Chiral two-photon Rabi model: fifth level of a sector

A doublet (σz = ±1, σ₊ = σ₋† = |↑⟩⟨↓|) couples to untruncated oscillators a and b. In units of a's quantum,
H = a†a + b†b + 0.1σz + 0.1(a²σ₊ + a†²σ₋) + 0.1(b†²σ₊ + b²σ₋).
Enclose the fifth-lowest eigenvalue E among the states that H connects to |1,0,↑⟩ (one quantum in a, none in b).

Bounds are rounded outwards (lower ones down, upper ones up). Gaps and percentage errors come from the printed numbers.

b²σ₋ annihilates |1,0,↑⟩, and a†²σ₋ and b†²σ₊ alternately generate |1,0,↑⟩, |3,0,↓⟩, |3,2,↑⟩, |5,2,↓⟩, |5,4,↑⟩, …. In this chain d(n) = ⟨n|H|n⟩ and β(n) = ⟨n−1|H|n⟩², counting sites from 0.
|2j+1,2j,↑⟩: d(2j) = (2j+1) + 2j + 0.1 = 4j + 1.1, β(2j) = 0.01(2j)(2j−1).
|2j+3,2j,↓⟩: d(2j+1) = (2j+3) + 2j − 0.1 = 4j + 2.9, β(2j+1) = 0.01(2j+3)(2j+2).
Thus d = 1.1, 2.9, 5.1, 6.9, 9.1, 10.9, 13.1, 14.9, … and β = 0, 0.06, 0.02, 0.2, 0.12, 0.42, 0.3, 0.72, ….

For any weight q > 0, a link can lower the energy by at most qψ(n)² + (β/q)ψ(n−1)², by a completed square. So H ≥ diag R, with R(n) = d(n) − q(n) − β(n+1)/q(n+1) and q(0) = 0. For the tail, q(2j) = 0.625(2j) and q(2j+1) = 0.25(2j+3) give
R(2j) = 4j + 1.1 − 0.625(2j) − 0.04(2j+2) = 2.67j + 1.02,
R(2j+1) = 4j + 2.9 − 0.25(2j+3) − 0.016(2j+1) = 3.468j + 2.134.
Beyond site 7, R(n) ≥ R(8) = 11.7 ≥ x = 8.937, so there the pivots of H − x, eliminated inwards by p(n) = d(n) − x − β(n+1)/p(n+1), are at least q(n). From q(8) = 5, rounding down:
p(7): 5.963 − 0.56/5 → 5.851
p(6): 4.163 − 0.72/5.851 → 4.039
p(5): 1.963 − 0.3/4.039 → 1.888
p(4): 0.163 − 0.42/1.888 → −0.06
p(3): −2.037 + 0.12/0.06 → −0.037
p(2): −3.837 + 0.2/0.037 → 1.568
p(1): −6.037 − 0.02/1.568 → −6.05
p(0): −7.837 + 0.06/6.05 → −7.828
With four negative pivots, Sylvester's law of inertia allows at most four levels below x, so E ≥ 8.937.

Cutting the chain after site 7 can only raise each level (Ritz). At x = 8.939, rounding up:
p(7): 5.961 → 5.961
p(6): 4.161 − 0.72/5.961 → 4.041
p(5): 1.961 − 0.3/4.041 → 1.887
p(4): 0.161 − 0.42/1.887 → −0.061
p(3): −2.039 + 0.12/0.061 → −0.071
p(2): −3.839 + 0.2/0.071 → −1.022
p(1): −6.039 + 0.02/1.022 → −6.019
p(0): −7.839 + 0.06/6.019 → −7.829
Five are negative, so E < 8.939.

Likewise, with more digits and enough sites to converge, for levels 1 to 6:
level | uncoupled | lower | upper
1 | 1.1 | 1.0671 | 1.0672
2 | 2.9 | 2.9234 | 2.9235
3 | 5.1 | 5.0024 | 5.0025
4 | 6.9 | 6.9496 | 6.9497
5 | 9.1 | 8.9379 | 8.9380
6 | 10.9 | 10.9731 | 10.9732
Levels 1 and 2 stay at least 1.85 apart.

Levels 4 to 6 have the mean spacing D ≈ 2.01. Each row is a separate certificate, whose pivots keep more digits than the worked ones.
last site kept | lower (pivots) | upper (chain cut there) | gap/D | time
4 | 8.92 | 9.16 | 0.12 | 3 ms
5 | 8.9373 | 8.9454 | 0.0040 | 3 ms
6 | 8.93755 | 8.93818 | 3.1e-4 | 3 ms
7 | 8.9379456 | 8.9379500 | 2.2e-6 | 4 ms
8 | 8.93794717 | 8.93794732 | 7.5e-8 | 4 ms
9 | 8.9379472744 | 8.9379472751 | 3.5e-10 | 4 ms

The uncertified eigenvector's largest weights are 86.9% on |5,4,↑⟩, 10.2% on |7,4,↓⟩ and 2.6% on |5,2,↓⟩, with ⟨a†a⟩ ≈ 5.21, ⟨b†b⟩ ≈ 3.95 and ⟨σz⟩ ≈ 0.742. Second-order perturbation theory about site 4 gives 9.1 + 0.12/2.2 − 0.42/1.8 ≈ 8.9212, which is too low by 0.83% of D.